Lattice gas on the triangles-in-kagome lattice, with V₁, V₁′, V₂, V₂′, ε_A and ε_B

The infinite triangles-in-kagome lattice has sites (2,0), (0,2), (2,2) of type A and (−1,−1), (2,−1), (1,1), (2,1), (−1,2), (1,2) of type B, repeated with periods (4,0) and (0,4), with metric R² = x² + xy + y². Each site has an occupation n = 0 or 1, and H = Σ V nᵢnⱼ, counting each pair once, with couplings labelled by symmetry class. A particle also costs ε_A on type A and ε_B on type B.

class | R² | example | pairs per site
1 | 1 | (2,0) to (1,1), A–B | 4/3
1′ | 1 | (1,1) to (2,1), B–B | 2/3
2 | 3 | (2,0) to (1,2), A–B | 2/3
2′ | 3 | (2,−1) to (1,1), B–B | 2/3

Bound the least energy per site E₀ at each density θ from 0 to 1, for (V₁, V₁′, V₂, V₂′, ε_A, ε_B) = (5, 3, 5, 3, 3, 0), (12, 11, 5, 7, 0, 1) and (5, 5, 1, −2, 0, 1).

With spatial averages θ = ⟨n⟩ and P = ⟨nᵢnⱼ⟩, the energy per site is E = (4/3)V₁P₁ + (2/3)V₁′P₁′ + (2/3)V₂P₂ + (2/3)V₂′P₂′ + (1/3)ε_A θ_A + (2/3)ε_B θ_B. An inequality that holds in every state of a small cluster can be averaged over all the cluster's symmetry images. That makes it a linear constraint on these moments in any configuration, periodic or not. Below, a, b, c, … are the values on a cluster's sites, in order, and brackets give the classes of their pairs. Coexisting domains of two structures attain the chord between their points (θ, E). Kanamori's method proves a chord to be E₀ by writing E minus the chord as a sum of nonnegative terms. Overall θ = (θ_A + 2θ_B)/3.

For (5, 3, 5, 3, 3, 0), E = θ_A + (20/3)P₁ + 2P₁′ + (10/3)P₂ + 2P₂′. A search of periodic cells suggests these structures, with moments (θ_A, θ_B, P₁, P₁′, P₂, P₂′):
I: the empty lattice; (0, 0, 0, 0, 0, 0); θ = 0, E = 0
II: particles only at (1,2), (3,2), with periods (4,0), (0,4) (9-site cell); (0, 1/3, 0, 0, 0, 0); θ = 2/9, E = 0
III: particles only at (1,−2), (3,−2), (1,1), (2,1), (2,3), (3,3), with periods (4,0), (−4,8) (18-site cell); (0, 1/2, 0, 1/6, 0, 0); θ = 1/3, E = 1/3
IV: particles only where x + y ≡ 1 mod 2 (9-site cell); (0, 2/3, 0, 1/3, 0, 1/3); θ = 4/9, E = 4/3
V: vacancies on type A and particles on type B; (0, 1, 0, 1, 0, 1); θ = 2/3, E = 4
VI: the full lattice; (1, 1, 1, 1, 1, 1); θ = 1, E = 15

Chord I–II is exact, as E = θ_A + (20/3)P₁ + 2P₁′ + (10/3)P₂ + 2P₂′ ≥ 0.
On the equilateral triangle a (1,1), b (2,1), c (1,2) [types BBB; all pairs in class 1′], the integer N = a+b+c has ⟨N⟩ = 3θ_B and ⟨N²⟩ = 3θ_B + 6P₁′, so (N−1)(N−2) ≥ 0 gives L₁ = 1 − 3θ_B + 3P₁′ ≥ 0.
Chord II–III is exact, as E − (3θ − 2/3) = (2/3)L₁ + (20/3)P₁ + (10/3)P₂ + 2P₂′ ≥ 0.
On the triangle a (2,−1), b (2,0), c (1,1) [types BAB; ab, bc in class 1; ac in 2′], (a+b+c−1)(a+b+c−2) ≥ 0 gives L₂ = 1 − θ_A − 2θ_B + 2P₁ + P₂′ ≥ 0.
Chord III–IV is exact, as E − (9θ − 8/3) = (2/3)L₁ + 2L₂ + (8/3)P₁ + (10/3)P₂ ≥ 0.
On (2,−1), (1,1) [types BB; in class 2′], L₃ = ⟨(1−a)(1−b)⟩ = 1 − 2θ_B + P₂′ ≥ 0.
On (2,0), (1,1), (2,1) [types ABB; ab, ac in 1; bc in 1′], (a+b+c−1)(a+b+c−2) ≥ 0 gives L₄ = 1 − θ_A − 2θ_B + 2P₁ + P₁′ ≥ 0.
Chord IV–V is exact, as E − (12θ − 4) = (4/3)L₂ + (2/3)L₃ + 2L₄ + (1/3)θ_A + (10/3)P₂ ≥ 0.
On (2,0), (1,2) [types AB; in class 2], L₅ = ⟨(1−a)(1−b)⟩ = 1 − θ_A − θ_B + P₂ ≥ 0.
On (2,0), (1,1) [types AB; in class 1], L₆ = ⟨(1−a)(1−b)⟩ = 1 − θ_A − θ_B + P₁ ≥ 0.
On (1,1), (2,1) [types BB; in class 1′], L₇ = ⟨(1−a)(1−b)⟩ = 1 − 2θ_B + P₁′ ≥ 0.
Chord V–VI is exact, as E − (33θ − 18) = 2L₃ + (10/3)L₅ + (20/3)L₆ + 2L₇ + 4(1 − θ_B) ≥ 0.

So at chemical potential μ the ground state has θ = 2/9 for 0 < μ < 3, θ = 1/3 for 3 < μ < 9, θ = 4/9 for 9 < μ < 12 and θ = 2/3 for 12 < μ < 33. A linear program at fixed θ also bounds E₀, starting from the range that the one-site moments leave each term alone (Fréchet's inequalities). The table gives its bound at the θ of II, III, IV and V as larger clusters are admitted, and the worst gap there, relative to the 26/9 by which V beats a random arrangement with the same θ, which has E = 62/9.

θ | 2/9 | 1/3 | 4/9 | 2/3 | gap
each term alone (Fréchet) | 0 | 0 | 1/3 | 4 | 35%
plus L on ≤ 3 sites | 0 | 1/3 | 4/3 | 4 | 0

For (12, 11, 5, 7, 0, 1), E = (2/3)θ_B + 16P₁ + (22/3)P₁′ + (10/3)P₂ + (14/3)P₂′. The candidates are:
I: θ = 0, E = 0
VII: particles on type A and vacancies on type B; (1, 0, 0, 0, 0, 0); θ = 1/3, E = 0
VIII: vacancies only where y ≡ 1 mod 2 (9-site cell); (1, 1/3, 1/3, 0, 1/3, 0); θ = 5/9, E = 20/3
IX: vacancies only at (1,−2), (3,−2), (1,1), (2,1), (2,3), (3,3), with periods (4,0), (−4,8) (18-site cell); (1, 1/2, 1/2, 1/6, 1/2, 0); θ = 2/3, E = 101/9
X: vacancies only at (1,2), (3,2), with periods (4,0), (0,4) (9-site cell); (1, 2/3, 2/3, 1/3, 2/3, 1/3); θ = 7/9, E = 52/3
VI: θ = 1, E = 32

Chord I–VII is exact, as E = (2/3)θ_B + 16P₁ + (22/3)P₁′ + (10/3)P₂ + (14/3)P₂′ ≥ 0.
On (2,0), (1,1), (1,2) [types ABB; ab in 1; bc in 1′; ac in 2], (a+b+c−1)(a+b+c−2) ≥ 0 gives L₈ = 1 − θ_A − 2θ_B + P₁ + P₁′ + P₂ ≥ 0.
Chord VII–VIII is exact, as E − (30θ − 10) = (14/3)L₂ + 2L₄ + (2/3)L₅ + (8/3)L₈ + (8/3)P₁′ ≥ 0.
On the rhombus a (2,0), b (1,1), c (2,1), d (1,2) [types ABBB; ab, ac in 1; bc, bd, cd in 1′; ad in 2], N = a+b+c+d has ⟨N⟩ = θ_A + 3θ_B and ⟨N²⟩ = θ_A + 3θ_B + 4P₁ + 6P₁′ + 2P₂, so (N−2)(N−3) ≥ 0 gives L₉ = 3 − 2θ_A − 6θ_B + 2P₁ + 3P₁′ + P₂ ≥ 0.
Chord VIII–IX is exact, as E − (41θ − 145/9) = (14/3)L₂ + (8/9)L₅ + (16/9)L₆ + (22/9)L₉ + (13/9)(1 − θ_A) ≥ 0.
Chord IX–X is exact, as E − (55θ − 229/9) = (14/3)L₃ + (8/9)L₅ + (100/9)L₆ + (22/9)L₉ + (13/9)(1 − θ_A) ≥ 0.
Chord X–VI is exact, as E − (66θ − 34) = (14/3)L₃ + (10/3)L₅ + 16L₆ + (22/3)L₇ + (8/3)(1 − θ_A) ≥ 0.
So θ = 1/3 for 0 < μ < 30, θ = 5/9 for 30 < μ < 41, θ = 2/3 for 41 < μ < 55 and θ = 7/9 for 55 < μ < 66.

For (5, 5, 1, −2, 0, 1), E = (2/3)θ_B + (20/3)P₁ + (10/3)P₁′ + (2/3)P₂ − (4/3)P₂′. The candidates are:
I: θ = 0, E = 0
XI: particles only at (1,−2), (2,−1), (−2,1), (1,1), (−1,2), (3,3), with periods (4,4), (−4,8) (27-site cell); (0, 1/3, 0, 0, 0, 1/3); θ = 2/9, E = −2/9
VII: θ = 1/3, E = 0
XII: particles only at (1,−2), (3,−2), (2,−1), (−2,1), (1,1), (6,1), (−1,2), (1,2), (−1,3), (2,3), (3,3), (1,5), with periods (4,4), (−4,8) (27-site cell); (0, 2/3, 0, 1/3, 0, 2/3); θ = 4/9, E = 2/3
V: θ = 2/3, E = 8/3
VI: θ = 1, E = 10

On the sites of L₃, L₁₀ = ⟨a(1−b)⟩ = θ_B − P₂′ ≥ 0.
Chord I–XI is exact, as E + θ = (4/3)L₁₀ + (1/3)θ_A + (20/3)P₁ + (10/3)P₁′ + (2/3)P₂ ≥ 0.
On the sites of L₉, N = a+b+c+d has ⟨N⟩ = θ_A + 3θ_B and ⟨N²⟩ = θ_A + 3θ_B + 4P₁ + 6P₁′ + 2P₂, so (N−1)(N−2) ≥ 0 gives L₁₁ = 1 − θ_A − 3θ_B + 2P₁ + 3P₁′ + P₂ ≥ 0.
Chord XI–VII is exact, as E − (2θ − 2/3) = (4/3)L₁₀ + (2/3)L₁₁ + (16/3)P₁ + (4/3)P₁′ ≥ 0.
Chord VII–XII is exact, as E − (6θ − 2) = (4/3)L₄ + (4/3)L₁₀ + (2/3)L₁₁ + (8/3)P₁ ≥ 0.
Chord XII–V is exact, as E − (9θ − 10/3) = (7/3)L₄ + (1/3)L₉ + (4/3)L₁₀ + (4/3)P₁ + (1/3)P₂ ≥ 0.
Chord V–VI is exact, as E − (22θ − 12) = (2/3)L₅ + (20/3)L₆ + (10/3)L₇ + (4/3)(1 − P₂′) ≥ 0.
So θ = 2/9 for −1 < μ < 2, θ = 1/3 for 2 < μ < 6, θ = 4/9 for 6 < μ < 9 and θ = 2/3 for 9 < μ < 22.

The searches whose results were kept took 0.5 s.